Density-matrix bounds for FClN as the N–Cl bond stretches, (5e, 5o)

The model geometry is Cs, with these bond lengths in Å: N–Cl 1.53; Cl–F 1.89. Angle: F–Cl–N 119°. From there N–Cl is set to r = 1.3, 1.53, 1.8, 2.2, 2.6, 3.1 and 3.8 Å, the pieces moving rigidly. At each point H is the Coulomb Hamiltonian of 5 electrons in the 5 natural orbitals of a ²A″ CASSCF/cc-pVDZ solution, with 14 inner orbitals (11 a′, 3 a″) kept full. This finite model is defined by its integrals in double precision, and its lower bounds say nothing about the continuum.

Orbitals at 1.53 Å (Cs labels; main atomic weights):
1 (a′): σ(N–Cl); Cl 3p 49%, N 2p 45%
2 (a′): mixed; N 2p 49%, F 2p 44%
3 (a″): N 2pπ
4 (a′): mixed; N 2p 41%, Cl 3p 29%
5 (a′): σ*(N–Cl); Cl 3p 41%, N 2p 38%

E(r) is H's lowest doublet eigenvalue, in millihartree (mEh) from −613.107 hartree. The correlation energy will mean its depth below Φ, the high-spin determinant of these orbitals with most weight in that state. How do the lower bounds hold up along this path, and what do they prove about its shape?

Energy bounds are rounded outwards (lower ones down, upper ones up). The gaps and percentages that follow come from the printed numbers, and are rounded up where marked ≤.

⟨H⟩ is linear in the one- and two-electron density matrices (the moments), so its minimum under conditions that every state obeys is a lower bound, here certified in interval arithmetic. The minimizing moments are called the optimum. With annihilators a, occupations n = a†a and their total N, ⟨B†B⟩ ≥ 0 for any linear combination B of monomials aa (D), a†a† (Q) or a†a (G). For aaa (T1) or a†aa (T2), the three-electron terms cancel in ⟨B†B + BB†⟩ ≥ 0. With S_z = S = 1/2, the sum rules are ⟨X(N↑ − 3)⟩ = ⟨X(N↓ − 2)⟩ = ⟨XS₊⟩ = 0 for X = 1 or a†a.

Full CI gives the trial state Ψ (²A″), which is numerically exact, so the gaps below are the lower bounds' own slack.
r | natural occupations | weight of Φ | correlation energy | E ≤
1.3 Å | 1.99 1.88 1.00 0.12 0.01 | 0.93 | 68.2 | −28.870
1.53 Å | 1.97 1.72 1.00 0.28 0.03 | 0.83 | 116 | −115.846
1.8 Å | 1.93 1.48 1.00 0.52 0.07 | 0.66 | 187 | −110.828
2.2 Å | 1.73 1.19 1.00 0.81 0.27 | 0.41 | 304 | −79.424
2.6 Å | 1.39 1.07 1.00 0.93 0.61 | 0.25 | 408 | −66.110
3.1 Å | 1.16 1.02 1.00 0.98 0.84 | 0.16 | 502 | −63.838
3.8 Å | 1.05 1.01 1.00 0.99 0.95 | 0.14 | 573 | −63.369
At 2.2 Å, 2.6 Å, 3.1 Å and 3.8 Å, Φ is a poor reference. It may lie well above the Hartree–Fock determinant, which would make the relative gaps there look smaller.

Lower bounds, with each gap as a share of the correlation energy:
r | DQ | DQG | DQG+T1 | DQG+T1+T2
1.3 Å | −111.2 (121%) | −30.689 (2.7%) | −29.218 (0.51%) | −28.883 (0.019%)
1.53 Å | −261.6 (126%) | −119.56 (3.2%) | −116.690 (0.73%) | −115.951 (0.091%)
1.8 Å | −372 (140%) | −116.77 (3.2%) | −112.106 (0.68%) | −111.041 (0.11%)
2.2 Å | −500 (138%) | −86.62 (2.4%) | −80.452 (0.34%) | −79.550 (0.041%)
2.6 Å | −588 (128%) | −70.34 (1.0%) | −66.304 (0.048%) | −66.128 (0.0044%)
3.1 Å | −649 (117%) | −64.658 (0.16%) | −63.849 (0.0022%) | −63.840 (≤ 0.00040%)
3.8 Å | −700 (111%) | −63.439 (0.012%) | −63.370 (≤ 0.00018%) | −63.370 (≤ 0.00018%)
mean seconds | 0.04 | 0.07 | 0.1 | 0.6

Next is the DQG optimum, uncertified. An eigenvalue is the least value of a condition's mean square over B with coefficients of norm 1 (– if above −10⁻⁵).
r | DQG gap | largest difference from Ψ's occupations | T1 eigenvalue | T2 eigenvalue | gap closed by T1
1.3 Å | 1.819 | 0.0033 | −0.0025 | −0.0040 | 81%
1.53 Å | 3.714 | 0.0044 | −0.0051 | −0.0080 | 77%
1.8 Å | 5.942 | 0.011 | −0.012 | −0.019 | 78%
2.2 Å | 7.196 | 0.030 | −0.035 | −0.045 | 86%
2.6 Å | 4.23 | 0.047 | −0.044 | −0.070 | 95%
3.1 Å | 0.820 | 0.031 | −0.043 | −0.074 | 99%
3.8 Å | 0.070 | 0.0088 | −0.091 | −0.15 | 99%

At 1.53 Å, Ψ has the leading weights |22100⟩ 0.832, |20120⟩ 0.118, |21110⟩ 0.033 (digits are occupations of that point's natural orbitals, in order). The DQG optimum violates T2, for example on orbitals 1 [σ(N–Cl)], 3 [N 2pπ] and 5 [σ*(N–Cl)]. Take B₁ = a†₃↓a₅↑a₃↑ and B₂ = a†₅↓a₅↑a₁↑ (braces are anticommutators).
rounded mean of | Ψ | DQG
{B₁†, B₁} = n₃↑(1−n₃↓)n₅↑ + (1−n₃↑)n₃↓(1−n₅↑) = n₃↓ − n₃↑n₃↓ + n₃↑n₅↑ − n₃↓n₅↑ | 0.0348 | 0.0355
{B₂†, B₂} = n₁↑n₅↑(1−n₅↓) + (1−n₁↑)(1−n₅↑)n₅↓ | 0.0021 | −0.0003
{B₁†, B₂} = −[n₅↑ + (1−n₅↑)]a†₃↑a†₅↓a₃↓a₁↑ = −a†₃↑a†₅↓a₃↓a₁↑ | −0.0065 | −0.0093
The last column's −0.0003 for B₂ is already impossible, and the cross term makes it worse. For B = B₁ + 3B₂, ⟨B†B + BB†⟩ = 0.0355 − 9×0.0003 − 6×0.0093 = −0.0230, against 0.0147 in Ψ. Alone, this 2×2 block gives E ≥ −119.29, closing 7.3% of the gap.

That optimum also violates T1, for example on orbitals 1 [σ(N–Cl)], 3 [N 2pπ] and 5 [σ*(N–Cl)]. Take B₁ = a₃↓a₁↓a₁↑ and B₂ = a₅↓a₃↑a₁↓.
rounded mean of | Ψ | DQG
{B₁†, B₁} = n₁↑n₁↓n₃↓ + (1−n₁↑)(1−n₁↓)(1−n₃↓) = 1 − n₁↑ − n₁↓ − n₃↓ + n₁↑n₁↓ + n₁↑n₃↓ + n₁↓n₃↓ | 0.0311 | 0.0318
{B₂†, B₂} = n₁↓n₃↑n₅↓ + (1−n₁↓)(1−n₃↑)(1−n₅↓) | 0.0018 | 0.0001
{B₁†, B₂} = −[n₁↓ + (1−n₁↓)]a†₁↑a†₃↓a₅↓a₃↑ = −a†₁↑a†₃↓a₅↓a₃↑ | −0.0065 | −0.0093
In the last column the cross term's size exceeds the Cauchy–Schwarz limit √(0.0318×0.0001) = 0.0018. For B = B₁ + 3B₂, ⟨B†B + BB†⟩ = 0.0318 + 9×0.0001 − 6×0.0093 = −0.0231, against 0.0083 in Ψ. Alone, this 2×2 block gives E ≥ −119.35, closing 5.7% of the gap.

At 2.2 Å, where the DQG gap is largest in mEh, Ψ has the leading weights |22100⟩ 0.409, |20120⟩ 0.240, |21110⟩ 0.179. The DQG optimum violates T1, for example on orbitals 1 [σ(N–Cl)], 3 [N 2pπ] and 5 [σ*(N–Cl)]. Take B₁ = a₃↑a₁↓a₁↑, B₂ = a₅↑a₃↓a₁↑ and B₃ = a₅↓a₃↑a₁↑.
rounded mean of | Ψ | DQG
{B₁†, B₁} = n₁↑n₁↓n₃↑ + (1−n₁↑)(1−n₁↓)(1−n₃↑) = 1 − n₁↑ − n₁↓ − n₃↑ + n₁↑n₁↓ + n₁↑n₃↑ + n₁↓n₃↑ | 0.723 | 0.769
{B₂†, B₂} = n₁↑n₃↓n₅↑ + (1−n₁↑)(1−n₃↓)(1−n₅↑) | 0.036 | 0.016
{B₃†, B₃} = n₁↑n₃↑n₅↓ + (1−n₁↑)(1−n₃↑)(1−n₅↓) | 0.012 | 0.013
{B₁†, B₂} = [n₁↑ + (1−n₁↑)]a†₁↓a†₃↑a₅↑a₃↓ = a†₁↓a†₃↑a₅↑a₃↓ | −0.138 | −0.130
{B₁†, B₃} = −[n₁↑n₃↑ − (1−n₁↑)(1−n₃↑)]a†₁↓a₅↓ = (1 − n₁↑ − n₃↑)a†₁↓a₅↓ | 0.080 | 0.098
{B₂†, B₃} = [n₁↑ + (1−n₁↑)]a†₃↓a†₅↑a₅↓a₃↑ = a†₃↓a†₅↑a₅↓a₃↑ | −0.012 | 0.002
For B = B₁ + 3B₂ − 3B₃, the last column gives ⟨B†B + BB†⟩ = 0.769 + 9×0.016 + 9×0.013 − 6×0.130 − 6×0.098 − 18×0.002 = −0.374, against 0.063 in Ψ. Alone, this 3×3 block gives E ≥ −85.87, closing 10% of the gap.

That optimum also violates T2, for example on orbitals 1 [σ(N–Cl)], 2, 4 [mixed] and 5 [σ*(N–Cl)]. Take B₁ = a†₄↑a₅↑a₁↑ and B₂ = a†₂↓a₅↓a₁↑.
rounded mean of | Ψ | DQG
{B₁†, B₁} = n₁↑(1−n₄↑)n₅↑ + (1−n₁↑)n₄↑(1−n₅↑) = n₄↑ − n₁↑n₄↑ + n₁↑n₅↑ − n₄↑n₅↑ | 0.038 | 0.013
{B₂†, B₂} = n₁↑(1−n₂↓)n₅↓ + (1−n₁↑)n₂↓(1−n₅↓) | 0.008 | −0.003
{B₁†, B₂} = −[n₁↑ + (1−n₁↑)]a†₂↓a†₅↑a₅↓a₄↑ = −a†₂↓a†₅↑a₅↓a₄↑ | −0.002 | −0.017
The last column's −0.003 for B₂ is already impossible, and the cross term makes it worse. For B = B₁ + B₂, ⟨B†B + BB†⟩ = 0.013 − 0.003 − 2×0.017 = −0.024, against 0.042 in Ψ. Alone, this 2×2 block gives E ≥ −86.54, closing 1.1% of the gap.

At 3.8 Å, Ψ has the leading weights |11111⟩ 0.166, |22100⟩ 0.135, |20120⟩ 0.133. The DQG optimum violates T1, for example on orbitals 1 [σ(N–Cl)], 2 [in-plane π(N–Cl)], 4 [in-plane π*(N–Cl)] and 5 [σ*(N–Cl)]. Take B₁ = a₂↓a₁↓a₁↑ and B₂ = a₅↓a₄↓a₁↑.
rounded mean of | Ψ | DQG
{B₁†, B₁} = n₁↑n₁↓n₂↓ + (1−n₁↑)(1−n₁↓)(1−n₂↓) = 1 − n₁↑ − n₁↓ − n₂↓ + n₁↑n₁↓ + n₁↑n₂↓ + n₁↓n₂↓ | 0.331 | 0.447
{B₂†, B₂} = n₁↑n₄↓n₅↓ + (1−n₁↑)(1−n₄↓)(1−n₅↓) | 0.055 | 0.012
{B₁†, B₂} = [n₁↑ + (1−n₁↑)]a†₁↓a†₂↓a₅↓a₄↓ = a†₁↓a†₂↓a₅↓a₄↓ | 0.111 | 0.180
In the last column the cross term's size exceeds the Cauchy–Schwarz limit √(0.447×0.012) = 0.073. For B = B₁ − 2B₂, ⟨B†B + BB†⟩ = 0.447 + 4×0.012 − 4×0.180 = −0.225, against 0.107 in Ψ. Alone, this 2×2 block gives E ≥ −63.437, closing 2.9% of the gap.

One point's lower bound and another's upper bound enclose E(3.8 Å) − E(1.53 Å), which the trial energies put at 52.477.
conditions | at least | at most | width over that
DQG | −63.439 − (−115.846) = 52.407 | −63.369 − (−119.56) = 56.191 | 7.2%
DQG+T1 | −63.370 − (−115.846) = 52.476 | −63.369 − (−116.690) = 53.321 | 1.6%
DQG+T1+T2 | −63.370 − (−115.846) = 52.476 | −63.369 − (−115.951) = 52.582 | 0.20%
DQG+T1 proves that 1.53 Å is the lowest of these points in this orbital space, whereas DQG cannot rule out 1.8 Å.